Temple's bound for H₅⁴⁺ as a piece of the face-centred cubic lattice

Nuclei 1–5, each of charge 1, are fixed at (0,1,2), (1,0,0), (1,1,1), (2,1,2) and (3,2,2), in units of 4/√2. An electron in ℝ³, at distances r₁, …, r₅ from them, has H = −½Δ − 1/r₁ − … − 1/r₅ in atomic units. We enclose its ground energy E from a trial function's mean ⟨H⟩ and variance σ².

Bounds are rounded outwards (lower ones down, upper ones up), and gaps come from the printed numbers. Each basis's ⟨H⟩ and Eckart's numerator are rounded up, and ρ and Eckart's denominator down.

The point group is C₁, and no two sites are equivalent. The distances, which the sums use unrounded, are
site | to 1 | to 2 | to 3 | to 4 | to 5 | others' charge/distance, summed | ⟨H⟩ in its 1s orbital
1 | 0 | 6.93 | 4 | 5.66 | 8.94 | 0.683 | −1.18
2 | 6.93 | 0 | 4 | 6.93 | 9.80 | 0.641 | −1.14
3 | 4 | 4 | 0 | 4 | 6.93 | 0.894 | −1.39
4 | 5.66 | 6.93 | 4 | 0 | 4 | 0.821 | −1.32
5 | 8.94 | 9.80 | 6.93 | 4 | 0 | 0.608 | −1.11

If ρ is at most the next level, then ⟨(H−E)(H−ρ)⟩ ≥ 0, so E ≥ ⟨H⟩ − σ²/(ρ − ⟨H⟩) once ⟨H⟩ < ρ. Birman–Schwinger with N Sturmian shells on each of the 5 sites and a bounded tail certifies these floors under the first three levels:
N | lowest | second | third | time
2 | −2.73 | −2.73 | −2.73 | 50 ms
4 | −1.69 | −1.66 | −1.64 | 0.1 s
6 | −1.49 | −1.40 | −1.34 | 0.4 s
8 | −1.45 | −1.34 | −1.25 | 2.0 s
9 | −1.439 | −1.329 | −1.225 | 4.3 s
So take ρ = −1.33.

As a first trial function u, add up
2e^(−0.8r₁²);
e^(−0.8r₂²);
3e^(−0.1r₃²) + 10e^(−0.8r₃²);
e^(−0.1r₄²) + 4e^(−0.8r₄²).
With T = −½Δ and V = T − H, normalized u has ⟨T⟩ = 0.3728, ⟨V⟩ = 1.7481, ‖Tu‖² = 0.526, 2⟨Tu,Vu⟩ = 2.057 and ⟨V²⟩ = 3.719. So ⟨H⟩ is in [−1.3754, −1.3753] and σ² = ‖Hu‖² − ⟨H⟩² ≈ 0.526 − 2.057 + 3.719 − 1.892, from unrounded integrals, is at most 0.296, which gives E ≥ −1.3754 − 0.296/0.0453 ≥ −7.91.

Now give each site Gaussians with exponents 0.02×2.5ʲ, j = 0–31 for s, 1–10 for p, 1–6 for d and 2–4 for f; the interval integrals take 24 s. Temple uses the Ritz vector, and Lehmann's bound is Temple's maximized over the basis, which grows in j or in angular momentum, whichever gives the smaller σ². The split is the percentage of σ² within 0.12 of a site, from 0.12 to 1.2, and beyond 1.2 (uncertified).
basis | size | ⟨H⟩ | σ² ≤ | split | Temple | Lehmann | its gap/(−E)
s, j≤3 | 20 | −1.361 | 0.240 | 35/54/11 | −9.11 | −8.52 | 504%
s, j≤6 | 35 | −1.411 | 0.191 | 83/14/3 | −3.77 | −3.38 | 139%
s, j≤10 | 55 | −1.413 | 0.0441 | 84/4/12 | −1.95 | −1.91 | 35%
s, j≤15 | 80 | −1.413 | 0.0105 | 38/12/50 | −1.54 | −1.54 | 8.9%
sp, j≤15 | 230 | −1.4209 | 0.00475 | 80/4/16 | −1.474 | −1.471 | 3.5%
sp, j≤20 | 255 | −1.4209 | 0.00143 | 32/12/56 | −1.437 | −1.435 | 0.99%
spd, j≤20 | 405 | −1.42139 | 0.000570 | 73/6/21 | −1.4277 | −1.4269 | 0.39%
spd, j≤25 | 430 | −1.42139 | 0.000216 | 28/17/55 | −1.4238 | −1.4232 | 0.13%
spdf, j≤25 | 535 | −1.421437 | 5.65×10⁻⁵ | 73/7/20 | −1.42206 | −1.42199 | 0.039%
spdf, j≤31 | 565 | −1.421437 | 2.06×10⁻⁵ | 25/20/55 | −1.42167 | −1.42159 | 0.011%
In the last row Temple's bound is 2.06×10⁻⁵/0.0914 ≈ 0.00023 under ⟨H⟩, and beats the Sturmian floor −1.439.

Raising the top exponent from 4.9 to 191 divides σ² by 4.3 and lifts Temple's bound by 1.8, while the unrounded ⟨H⟩ moves by 0.002. A missing cusp costs variance in proportion to (charge × ψ)² at the site. The best ψ has |ψ| = 0.082 at {1}, |ψ| = 0.055 at {2}, |ψ| = 0.48 at {3}, |ψ| = 0.22 at {4} and |ψ| = 0.021 at {5}, which, counting every site, predicts shares of 2%, 1%, 80%, 17% and <1%; within 0.12 of the sites, the row s, j≤10 has 2%, 1%, 82%, 15% and <1%.

Leaving out some of the 565 functions moves the two unrounded bounds as follows:
left out | ⟨H⟩ rises by | Lehmann falls by
j>10 | 7.3×10⁻⁶ | 0.36
exponents up to 0.05 | 2.4×10⁻⁶ | 3.6×10⁻⁵
p | 0.0016 | 0.024
d | 0.00035 | 0.0058
f | 4.0×10⁻⁵ | 0.0011
those on {1} | 0.0017 | 0.0081
those on {2} | 0.00084 | 0.0047
those on {3} | 0.059 | 0.35
those on {4} | 0.0092 | 0.010
those on {5} | 0.00013 | 0.00066

The second level's floor from N = 4, −1.66, is under E itself and can't serve as ρ. With ρ = −1.4 from N = 6, Temple's last gap would be 0.00096 in place of 0.00023. Lehmann's method with two levels under ρ = −1.23 gives E ≥ −1.42151. Its floor for the second level, with the second Ritz value, puts that level in [−1.30367, −1.30350], which is [0.11776, 0.11801] above E. By Eckart's inequality, at most (⟨H⟩ − E)/(ρ − E) ≤ 7.3×10⁻⁵/0.0915 ≤ 0.00080 of the last Ritz vector's squared norm lies outside the true state. Altogether −1.42151 ≤ E ≤ −1.421437.